The magnetization curve of the spin-(3/2, 1) Heisenberg asymmetric sawtooth chain with single-ion anisotropy

Each cell n ∈ ℤ has spins aₙ and bₙ of lengths 3/2 and 1 (ħ = 1), and

H = H₀ − h Sᶻ_total, with H₀ = Σₙ [aₙ·bₙ + 2 bₙ·aₙ₊₁ + 1.5 aₙ·aₙ₊₁ + 0.5 [(aᶻₙ)² + (bᶻₙ)²]].

Bound M, the ground state's Sᶻ per cell, for h ≥ 0.

Bounds on energies, M and h are rounded outwards (lower ones down, upper ones up). Widths come from the printed bounds.

Let e(h) be the ground-state energy per cell. At h = 7.5, the translates of

K = a₁·b₁ + 2 b₁·a₂ + 1.5 a₁·a₂ − 0.25 (aᶻ₁)² + 0.75 (aᶻ₂)² + 0.5 (bᶻ₁)² − 2.5 aᶻ₁ − 5 aᶻ₂ − 7.5 bᶻ₁

add up to H. The lowest sectors of K begin at −10.585 for total Sᶻ = 0 (10 states), −13.013 for 1 (9), −13.200 for 2 (6) and −12.259 for 3 (3). So e(7.5) ≥ −13.200.

Below, L ≤ e comes in the same way from clusters of up to five spins, with the best added operator that cancels between translates. These are separate certificates, which are not printed, and L(7.5) = −12.568 improves on the bound from K. A matrix-product state with ⟨H₀⟩ ≤ ε and magnetization m (both rounded safely) gives e ≤ U = ε − hm, rounded up. Reversing all spins shows that M ≥ 0 for h > 0. A ground state at h is a trial state at h′, so (h′ − h)M ≤ U(h) − L(h′), and the best h′ on each side gives the last column. A cluster certificate proves M = 2.5 for h > 13.184.

h | ε | m | U | L | proved M
0 | −5.8799 | 0 | −5.8799 | −6.043 | within ±0.34
1.5 | −5.5555 | 0.4395 | −6.2147 | −6.389 | 0.11 to 0.74
3 | −4.8481 | 0.7576 | −7.1209 | −7.315 | 0.48 to 1.05
4.5 | −3.8024 | 1.0375 | −8.4711 | −8.681 | 0.77 to 1.32
6 | −2.4907 | 1.2879 | −10.2181 | −10.443 | 1.02 to 1.57
7.5 | −0.9118 | 1.522 | −12.3268 | −12.568 | 1.25 to 1.79
9 | 0.968 | 1.7499 | −14.7811 | −15.009 | 1.47 to 1.98
10.5 | 3.2018 | 1.9789 | −17.5766 | −17.748 | 1.71 to 2.22
12 | 5.7867 | 2.2087 | −20.7177 | −20.898 | 1.97 to 2.36
13.5 | 9.5 | 2.5 | −24.25 | −24.25 | 2.5

The trial magnetization rises at every step of this grid until it saturates.

At h = 6, the rows 4.5 and 7.5 give (−8.681 + 10.2181)/1.5 ≤ M ≤ (−10.2181 + 12.568)/1.5. That interval depends on the cluster (a run of sites in the order a₁, b₁, a₂, …) as follows. The row a₁b₁a₂ beats the −13.200 of K on the same cluster, because K has only simple weights and no other added operator.

best of up to three clusters of each length, by the sum of both L | L(4.5) | L(7.5) | M(6) | width, as a part of saturation | time
a₁b₁a₂ | −9.472 | −13.196 | 0.49 to 1.99 | 60% | 0.1 s
a₁…b₂ | −9.443 | −13.161 | 0.51 to 1.97 | 58% | 0.2 s
first table (up to 5 spins) | −8.681 | −12.568 | 1.02 to 1.57 | 22% | 1 s

The rounded table can't prove an exactly flat plateau, but it limits how wide one can be. A state of magnetization M has ⟨H₀⟩ ≥ L + hM for every row of the first table. To be a ground state it must lie at or below every trial energy, which is possible only between the fields listed here for chosen values of M.

M | ⟨H₀⟩ ≥ | lowest h | highest h
1/2 | −5.639 | (−5.639 + 5.8799)/0.5 ≥ 0.48 | (−4.8481 + 5.639)/(0.7576 − 0.5) ≤ 3.08
3/2 | −1.318 | (−1.318 + 2.4907)/(1.5 − 1.2879) ≥ 5.52 | (0.968 + 1.318)/(1.7499 − 1.5) ≤ 9.15